A sum of squares for a Heisenberg magnet on a graph of nine sites and eleven bonds

Site i has spin sᵢ and spin vector Sᵢ (ħ = 1). Enclose the lowest eigenvalue E₀ of
  (a) H = 2S₁·S₂ + 3S₂·S₃ + 3S₃·S₄ + 3S₃·S₅ + 3S₃·S₆ + 2S₄·S₇ + 3S₅·S₆ + 3S₅·S₈ + 4S₅·S₉ + 4S₆·S₈ + 3S₆·S₉, with all spins 1/2
  (b) H = S₁·S₂ + S₂·S₃ + S₃·S₄ + S₃·S₅ + S₃·S₆ + S₄·S₇ + S₅·S₆ + S₅·S₈ + S₅·S₉ + S₆·S₈ + S₆·S₉, with all spins 1/2

Bounds are rounded outwards (lower ones down, upper ones up). Percentages come from the rounded numbers as printed.

(a) The aim is to write the energy as a constant plus squares A†A, whose means cannot be negative. Write [i j] for 4Sᵢ·Sⱼ. For spins ½, [i j]² = 3 − 2[i j] and [i j][j k] + [j k][i j] = 2[i k]. H is unchanged by the site permutations (1 7)(2 4) and (5 6)(8 9). Average the ground state over the group that these generate, and write ≃ between operators that then have equal means. Let K = 4H ≃ 4[1 2] + 6[2 3] + 6[3 5] + 3[5 6] + 6[5 8] + 8[5 9], and take
  A₁ = 20 + [2 3] + 5[3 4] + [3 6] + 4[4 7]
    A₁² = 529 + 38[2 3] + 150[3 4] + 38[3 6] + 128[4 7] + 10[2 4] + 2[2 6] + 8[2 3][4 7] + 10[4 6] + 40[3 7] + 8[3 6][4 7] ≃ 529 + 188[2 3] + 38[3 5] + 128[1 2] + 10[2 4] + 12[2 5] + 8[1 2][3 4] + 40[1 3] + 8[1 2][3 5]
  A₂ = [1 2] − [3 4] − [3 5]
    A₂² = 9 − 2[1 2] − 2[1 2][3 4] − 2[1 2][3 5] − 2[3 4] + 2[4 5] − 2[3 5] ≃ 9 − 2[1 2] − 2[1 2][3 4] − 2[1 2][3 5] − 2[2 3] + 2[2 5] − 2[3 5]
  A₃ = 6 + [3 6] + [5 6] + 2[6 8] + [6 9]
    A₃² = 57 + 10[3 6] + 10[5 6] + 16[6 8] + 10[6 9] + 2[3 5] + 4[3 8] + 2[3 9] + 4[5 8] + 2[5 9] + 4[8 9] ≃ 57 + 12[3 5] + 10[5 6] + 18[5 9] + 14[5 8] + 6[3 8] + 4[8 9]
Let W = A₁² + 4A₂² + 13A₃², and compare it with the energy term by term:
operator | coefficient in W | in 30K
[1 2] | 128 + 4·(−2) = 120 | 120
[2 3] | 188 + 4·(−2) = 180 | 180
[3 5] | 38 + 4·(−2) + 13·12 = 186 | 180
[5 6] | 13·10 = 130 | 90
[5 8] | 13·14 = 182 | 180
[5 9] | 13·18 = 234 | 240
[2 4] | 10 | 0
[2 5] | 12 + 4·2 = 20 | 0
[1 2][3 4] | 8 + 4·(−2) = 0 | 0
[1 3] | 40 | 0
[1 2][3 5] | 8 + 4·(−2) = 0 | 0
[3 8] | 13·6 = 78 | 0
[8 9] | 13·4 = 52 | 0
1 | 529 + 4·9 + 13·57 = 1306 | 0
So 30K ≃ W − 1306 − 6[3 5] − 40[5 6] − 2[5 8] + 6[5 9] − 10[2 4] − 20[2 5] − 40[1 3] − 78[3 8] − 52[8 9]. As ⟨W⟩ ≥ 0 and each bracket is −3 or 1, 4E₀ ≥ (−1306 − 6 − 40 − 2 − 18 − 10 − 20 − 40 − 78 − 52)/30 = −262/5 = −52.4.

For an upper bound, take 3a + 3b + 2c + 2d, where a = (1,2)(3,4)(5,9)(6,8), b = (2,3)(4,7)(5,9)(6,8), c = (1,2)(3,5)(4,7)(6,9), d = (1,2)(3,6)(4,7)(5,8) are products of singlets (↑↓ − ↓↑)/√2, with the free spin up. Between two of them, Sᵢ·Sⱼ is −3/4 or 3/4 times the overlap if their bonds link i to j in an odd or even number of steps, and otherwise 0. So
  ⟨a|H|a⟩ = (3/4)(−2 − 3 − 4 − 4) = −39/4
  ⟨a|b⟩ = 1/4, ⟨a|H|b⟩ = (3/16)(−2 − 3 − 3 − 2 − 4 − 4) = −27/8
  ⟨a|c⟩ = 1/8, ⟨a|H|c⟩ = (3/32)(−2 − 3 − 3 − 3 − 2 + 3 − 3 − 4 − 4 − 3) = −9/4
  ⟨a|d⟩ = 1/8, ⟨a|H|d⟩ = (3/32)(−2 − 3 − 3 − 3 − 2 + 3 − 3 − 4 − 4 − 3) = −9/4
  ⟨b|H|b⟩ = (3/4)(−3 − 2 − 4 − 4) = −39/4
  ⟨b|c⟩ = 1/8, ⟨b|H|c⟩ = (3/32)(−2 − 3 − 3 − 3 − 2 + 3 − 3 − 4 − 4 − 3) = −9/4
  ⟨b|d⟩ = 1/8, ⟨b|H|d⟩ = (3/32)(−2 − 3 − 3 − 3 − 2 + 3 − 3 − 4 − 4 − 3) = −9/4
  ⟨c|H|c⟩ = (3/4)(−2 − 3 − 2 − 3) = −15/2
  ⟨c|d⟩ = 1/4, ⟨c|H|d⟩ = (3/16)(−2 − 3 − 3 − 2 + 3 − 3 − 4 − 4 − 3) = −63/16
  ⟨d|H|d⟩ = (3/4)(−2 − 3 − 2 − 3) = −15/2
and ⟨H⟩ = [9·(−39/4) + 18·(−27/8) + 12·(−9/4) + 12·(−9/4) + 9·(−39/4) + 12·(−9/4) + 12·(−9/4) + 4·(−15/2) + 8·(−63/16) + 4·(−15/2)]/[9 + 18·(1/4) + 12·(1/8) + 12·(1/8) + 9 + 12·(1/8) + 12·(1/8) + 4 + 8·(1/4) + 4] = −249/22 ≤ −11.3181.

Hence −13.1 ≤ E₀ ≤ −11.3181, a gap of 16% of the trial energy's depth below the spectrum's mean (at 0). Numerically (uncertified) E₀ ≈ −11.8823, so the lower bound has 68% of the slack.

(b) H is unchanged by the site permutations (5 6), (8 9) and (1 7)(2 4). Average the ground state over the group that these generate, and write ≃ between operators that then have equal means. Let K = 4H ≃ 2[1 2] + 2[2 3] + 2[3 5] + [5 6] + 4[5 8], and take
  A₁ = 4 + [3 4] + [4 7]
    A₁² = 22 + 6[3 4] + 6[4 7] + 2[3 7] ≃ 22 + 6[2 3] + 6[1 2] + 2[1 3]
  A₂ = 3 + [3 6] + 2[5 6] + [6 8] + [6 9]
    A₂² = 30 + 4[3 6] + 4[5 6] + 4[6 8] + 4[6 9] + 4[3 5] + 2[3 8] + 2[3 9] + 4[5 8] + 4[5 9] + 2[8 9] ≃ 30 + 8[3 5] + 4[5 6] + 16[5 8] + 4[3 8] + 2[8 9]
Let W = 4A₁² + 3A₂²:
operator | in W | in 12K
[1 2] | 4·6 = 24 | 24
[2 3] | 4·6 = 24 | 24
[3 5] | 3·8 = 24 | 24
[5 6] | 3·4 = 12 | 12
[5 8] | 3·16 = 48 | 48
[1 3] | 4·2 = 8 | 0
[3 8] | 3·4 = 12 | 0
[8 9] | 3·2 = 6 | 0
1 | 4·22 + 3·30 = 178 | 0
So 12K ≃ W − 178 − 8[1 3] − 12[3 8] − 6[8 9]. Thus 4E₀ ≥ (−178 − 8 − 12 − 6)/12 = −17.

For an upper bound, take a + 2b + 2c − 2d, where a = (1,2)(3,4)(5,8)(6,9), b = (1,2)(3,5)(4,7)(6,8), c = (1,2)(3,6)(4,7)(5,9), d = (1,2)(4,7)(5,8)(6,9). So
  ⟨a|H|a⟩ = (3/4)(−1 − 1 − 1 − 1) = −3
  ⟨a|b⟩ = 1/8, ⟨a|H|b⟩ = (3/32)(−1 − 1 − 1 − 1 − 1 + 1 − 1 − 1 − 1 − 1) = −3/4
  ⟨a|c⟩ = 1/8, ⟨a|H|c⟩ = (3/32)(−1 − 1 − 1 − 1 − 1 + 1 − 1 − 1 − 1 − 1) = −3/4
  ⟨a|d⟩ = −1/2, ⟨a|H|d⟩ = (−3/8)(−1 − 1 − 1 − 1 − 1) = 15/8
  ⟨b|H|b⟩ = (3/4)(−1 − 1 − 1 − 1) = −3
  ⟨b|c⟩ = 1/4, ⟨b|H|c⟩ = (3/16)(−1 − 1 − 1 − 1 + 1 − 1 − 1 − 1 − 1) = −21/16
  ⟨b|d⟩ = −1/4, ⟨b|H|d⟩ = (−3/16)(−1 − 1 − 1 − 1 + 1 − 1 − 1 − 1 − 1) = 21/16
  ⟨c|H|c⟩ = (3/4)(−1 − 1 − 1 − 1) = −3
  ⟨c|d⟩ = −1/4, ⟨c|H|d⟩ = (−3/16)(−1 − 1 − 1 − 1 + 1 − 1 − 1 − 1 − 1) = 21/16
  ⟨d|H|d⟩ = (3/4)(−1 − 1 − 1 − 1) = −3
and ⟨H⟩ = [−3 + 4·(−3/4) + 4·(−3/4) − 4·(15/8) + 4·(−3) + 8·(−21/16) − 8·(21/16) + 4·(−3) − 8·(21/16) + 4·(−3)]/[1 + 4·(1/8) + 4·(1/8) − 4·(−1/2) + 4 + 8·(1/4) − 8·(−1/4) + 4 − 8·(−1/4) + 4] = −42/11 ≤ −3.8181.

Hence −4.25 ≤ E₀ ≤ −3.8181, a gap of 11% of the trial energy's depth below the spectrum's mean (at 0). Numerically E₀ ≈ −4.0192, so the lower bound has 53% of the slack.